Certifying the spin gap of an acyclic C₁₁H₁₃ non-Kekulé triradical in the Hubbard model

The molecule is C₁₁H₁₃, with the SMILES [CH2]C=CC([CH2])=CC([CH2])=CC=C. Its 11 carbons, numbered in that order, have one π orbital each, and the 10 bonds are 1–2–3–4–5, 6–7–8, 9–10–11, 4–6 and 7–9. The Hamiltonian is H = −t Σ hᵢⱼ + U Σ nᵢ↑nᵢ↓, where hᵢⱼ = Σσ (c†ᵢσ cⱼσ + h.c.) hops along a bond. Here t = 1 and U = 1.5, so energies are in units of t.

For 11 π electrons in this finite lattice model, E(S) is the lowest energy with total spin S. Which spin lies lowest, and by how much?

Bounds are rounded outwards (lower ones down, upper ones up). Gaps and ratios come from the rounded numbers.

The Hückel levels are ±2.101, ±1.732, ±1.259, ±1 and 0 (three times), so 11 free electrons leave an open shell, with three in the three orbitals at 0. That level is spanned by |1⟩ − |3⟩ + |5⟩, |1⟩ − |3⟩ + |6⟩ − |8⟩ and |1⟩ − |3⟩ + |6⟩ − |9⟩ + |11⟩. Atoms 1, 3, 5, 6, 8, 9 and 11 form one sublattice, against four in the other, so Lieb's theorem gives S = 3/2, but not the size of the gap. The table has the first four of the six possible spins.

S | multiplets | free electrons | E(S) ≤ (Lanczos vector)
1/2 | 104,544 | −12.18 | −8.916
3/2 | 81,675 | −12.18 | −8.998
5/2 | 24,200 | −10.18 | −7.447
7/2 | 2,904 | −7.67 | −5.634

The trial states suggest Δ = E(1/2) − E(3/2) ≈ 0.082, but a positive lower bound on Δ needs a lower bound on E(1/2) above −8.998. We minimize ⟨H⟩ over moments for which ⟨A†B⟩ is a positive semidefinite matrix, and verify the dual solution in interval arithmetic. The sector enters as ⟨A†Z⟩ = 0 for Z = Σnᵢ − 11 and the total Sᶻ − S and S⁺, which annihilate a multiplet's top state. Moments are averaged over particle–hole conjugation and the symmetry (1↔11, 2↔10, 3↔9, 4↔7, 5↔8). Rung 0 draws A and B from 1, cᵢσ, nᵢ, nᵢ↑nᵢ↓, cᵢ↑cᵢ↓ and the spins Sᵢ, and each later rung adds a family, all together with adjoints, spin-rotated images and i ↔ j.

rung | added | moments | seconds | E(1/2) ≥ | E(3/2) ≥ | Δ ≥ | Δ ≤
0 | – | 247 and 247 | 0.2 | −12.185 | −12.185 | −3.187 | 3.269
1 | nᵢ↓cᵢ↑ on the 11 atoms | 332 and 332 | 0.2 | −9.543 | −9.165 | −0.545 | 0.249
2 | Sᶻᵢcⱼ↑ + S⁻ᵢcⱼ↓ on the 10 bonds | 613 and 613 | 0.9 | −9.173 | −9.069 | −0.175 | 0.153
3 | Sᶻᵢcₖ↑ + S⁻ᵢcₖ↓ on the 11 pairs i, k two bonds apart | 1116 and 1116 | 3.8 | −9.093 | −9.047 | −0.095 | 0.131
4 | nᵢcⱼ↑ on the 10 bonds | 1683 and 1683 | 14 | −9.083 | −9.037 | −0.085 | 0.121
5 | c†ⱼ↓cᵢ↑cᵢ↓ on the 10 bonds | 2386 and 2386 | 25 | −9.061 | −9.019 | −0.063 | 0.103
6 | c†ᵢσ cⱼσ′ and cᵢσ cⱼσ′ on the 10 bonds | 2713 and 2713 | 35 | −9.056 | −9.019 | −0.058 | 0.103

No rung proves Δ > 0: the last leaves 0.140 between the bounds on E(1/2), which is 1.7 times the expected gap. The differences of each rung's two lower bounds, −0.378, −0.104, −0.046, −0.046, −0.042 and −0.037 from rung 1 on, are only estimates, and rungs 1, 2, 3, 4, 5 and 6 have the sign opposite to the trial states'.

Fixing Sᶻ = 1/2 alone could never prove this order, since the quartet has such a component too. At rung 4 the bound with no condition on the spin is −9.101, against −9.083 for S = 1/2.

Some uncertified moments at rung 6, beside the symmetry-averaged trial states', are:

moment | S = 1/2, optimum | S = 1/2, trial | S = 3/2, optimum | S = 3/2, trial
⟨Sᶻ₁⟩ | 0.053 | 0.007 | 0.220 | 0.220
⟨Sᶻ₂⟩ | −0.015 | −0.008 | −0.054 | −0.057
⟨Sᶻ₃⟩ | 0.056 | 0.017 | 0.218 | 0.222
⟨Sᶻ₄⟩ | −0.021 | −0.033 | −0.058 | −0.062
⟨Sᶻ₅⟩ | 0.119 | 0.143 | 0.304 | 0.305
⟨Sᶻ₆⟩ | 0.116 | 0.247 | 0.239 | 0.245
⟨h₁₂⟩ | 1.448 | 1.448 | 1.469 | 1.478
⟨h₂₃⟩ | 1.177 | 1.178 | 1.151 | 1.149
⟨h₃₄⟩ | 0.991 | 0.940 | 0.986 | 0.982
⟨h₄₅⟩ | 1.212 | 1.293 | 1.225 | 1.235
⟨h₄₆⟩ | 1.035 | 0.986 | 1.024 | 1.020
electrons per orbital at −1.259 | 1.955 | 1.951 | 1.951 | 1.952
electrons per orbital at −1.000 | 1.941 | 1.929 | 1.931 | 1.939
electrons per orbital at 0.000 | 1.000 | 1.000 | 1.000 | 1.000
electrons per orbital at 1.000 | 0.059 | 0.071 | 0.069 | 0.061
electrons per orbital at 1.259 | 0.045 | 0.049 | 0.049 | 0.048

For other values of U the first rungs give these lower bounds on Δ.

U | E(3/2) ≤ | E(1/2) ≤ | difference | rung 1 | rung 2 | rung 3 | rung 4 | rung 5
1 | −9.959 | −9.895 | 0.064 | −0.381 | −0.116 | −0.062 | −0.055 | −0.042
2 | −8.138 | −8.046 | 0.092 | −0.687 | −0.232 | −0.124 | −0.112 | −0.081
4 | −5.604 | −5.509 | 0.095 | −1.017 | −0.366 | −0.181 | −0.167 | −0.120
8 | −3.219 | −3.154 | 0.065 | −0.989 | −0.327 | −0.131 | −0.122 | −0.082
16 | −1.679 | −1.644 | 0.035 | −0.656 | −0.188 | −0.053 | −0.048 | −0.032